Casimir inequalities for the spin-(1, 5/2, 1, ½) Heisenberg ladder with alternating rungs

Each cell n ∈ ℤ has spins aₙ, bₙ, cₙ and dₙ of lengths 1, 5/2, 1 and ½ (ħ = 1), and

H = Σₙ [2 (aₙ·cₙ + bₙ·dₙ + cₙ·aₙ₊₁ + dₙ·bₙ₊₁) + aₙ·bₙ + 3 cₙ·dₙ].

Bound the ground-state energy per cell, e, in exact rationals by adding angular momenta.

Bounds and percentage ranges are rounded outwards (lower ends down, upper ends up), but a fraction's decimal after ≈ is rounded to the nearest. The gap and percentages come from the printed bounds.

Averaged over n, let x = ⟨aₙ·cₙ + cₙ·aₙ₊₁⟩/2, y = ⟨bₙ·dₙ + dₙ·bₙ₊₁⟩/2, z = ⟨aₙ·bₙ⟩ and u = ⟨cₙ·dₙ⟩, so that e = 4x + 4y + z + 3u. A block here is two groups of spins, with one coupling inside each and one between them. The pairs in a group of total length A add up to [A(A + 1) − Σs(s + 1)]/2, and groups of lengths A ≥ B have a scalar product in [−B(A + 1), AB]. A block's lowest level, averaged over its images under the lattice's symmetries, is a linear inequality on the means, and a linear program combines these.

Single bonds give x ≥ −2, y ≥ −7/4, z ≥ −7/2 and u ≥ −1, so e ≥ −8 − 7 − 7/2 − 3 = −43/2 = −21.5.

Blocks of three spins:
- c₁·(a₁ + a₂) ≥ −1×(2 + 1), so x ≥ −3/2 (the last optimum had −2).
- a₁·(b₁ + c₁) ≥ −1×(7/2 + 1), so x + z ≥ −9/2 (was −11/2).
- d₁·(b₁ + b₂) ≥ −½×(5 + 1), so y ≥ −3/2 (was −7/4).
- d₁·(b₁ + c₁) ≥ −½×(7/2 + 1), so y + u ≥ −9/4 (was −11/4).
Then e = 3x + (x + z) + y + 3(y + u) ≥ −9/2 − 9/2 − 3/2 − 27/4 = −69/4 = −17.25. An optimal point is x = −3/2, y = −3/2, z = −3, u = −3/4.

Blocks of four spins:
- a₂·(c₁ + b₂ + c₂) ≥ −1×(9/2 + 1), so 2x + z ≥ −11/2 (was −6).
- c₁·(a₁ + d₁ + a₂) ≥ −1×(5/2 + 1), so 2x + u ≥ −7/2 (was −15/4).
- d₁·(b₁ + c₁ + b₂) ≥ −½×(6 + 1), so 2y + u ≥ −7/2 (was −15/4).
Then e = (2x + z) + (2x + u) + 2(2y + u) ≥ −11/2 − 7/2 − 7 = −16. An optimal point is x = −5/4, y = −5/4, z = −3, u = −1. Such blocks of five or six gain nothing in x, y, z and u alone.

All two-group blocks of up to six among seven consecutive spins (ordered a₁, b₁, c₁, d₁, a₂, …), with 16 unknowns, stay at −16.

From above, take products of blocks in which two groups at full length are coupled to their least total spin. The projection theorem gives the moments, and a bond between blocks has their product. Periods of 1 and 2 cells were searched.
- Single spins, repeated every cell: point a₁, d₁ up and b₁, c₁ down. Then x = −1, y = −5/4, z = −5/2 and u = −1/2, so e ≤ −13.
- Pairs: nothing lower was found.
- Up to five spins, repeated every two cells: couple c₁ + b₂ + c₂ (spin 9/2) with d₁ + a₂ (spin 3/2) to total spin 3, pointing down, so that, for example, ⟨d₁·b₂⟩ = −55/36, ⟨a₂·b₂⟩ = −55/18, ⟨c₁·d₁⟩ = −11/18, ⟨c₁·a₂⟩ = −11/9, ⟨bᶻ₂⟩ = −55/24, ⟨cᶻ₁⟩ = −11/12, ⟨dᶻ₁⟩ = 3/8 and ⟨aᶻ₂⟩ = 3/4; point a₁, d₂ up and b₁ down. Then x = (−2×11/12 − 2×11/9)/4 = −77/72, y = (−15/16 − 55/48 − 55/36 − 5/4)/4 = −175/144, z = (−5/2 − 55/18)/2 = −25/9 and u = (−11/18 − 11/24)/2 = −77/144, so e ≤ −649/48 ≈ −13.5208.

Numerically, locally translation-invariant density matrices on 7 spins certify e ≥ −15.480 (3 s for the best cluster tried), and a matrix-product state of bond dimension 32 certifies e ≤ −15.298 (0.9 s). The gap between the rational bounds −16 and −649/48 is 2.48, about 16% of |e| ≈ 15.298. By the numerical bounds, the rational lower bound's own error is 20 to 29% of that gap.

The matrix-product state has x = −1.2419, y = −1.4136, z = −2.8491 and u = −0.6090 (uncertified). Its excess over −16, which includes its own error, is the sum of each inequality's slack times its multiplier:

inequality | slack | multiplier | product
2x + z ≥ −11/2 | 0.1671 | 1 | 0.1671
2x + u ≥ −7/2 | 0.4072 | 1 | 0.4072
2y + u ≥ −7/2 | 0.0638 | 2 | 0.1276

These products, from the rounded means, add up to 0.7019.

With coupling J on the u bonds, e = 4x + 4y + z + Ju. The inequalities above give:

J | optimal x, y, z, u | e ≥
0 to 3 | −3/2, −3/2, −5/2, −1/2 | −29/2 − (1/2)J
3 to 8 | −5/4, −5/4, −3, −1 | −13 − J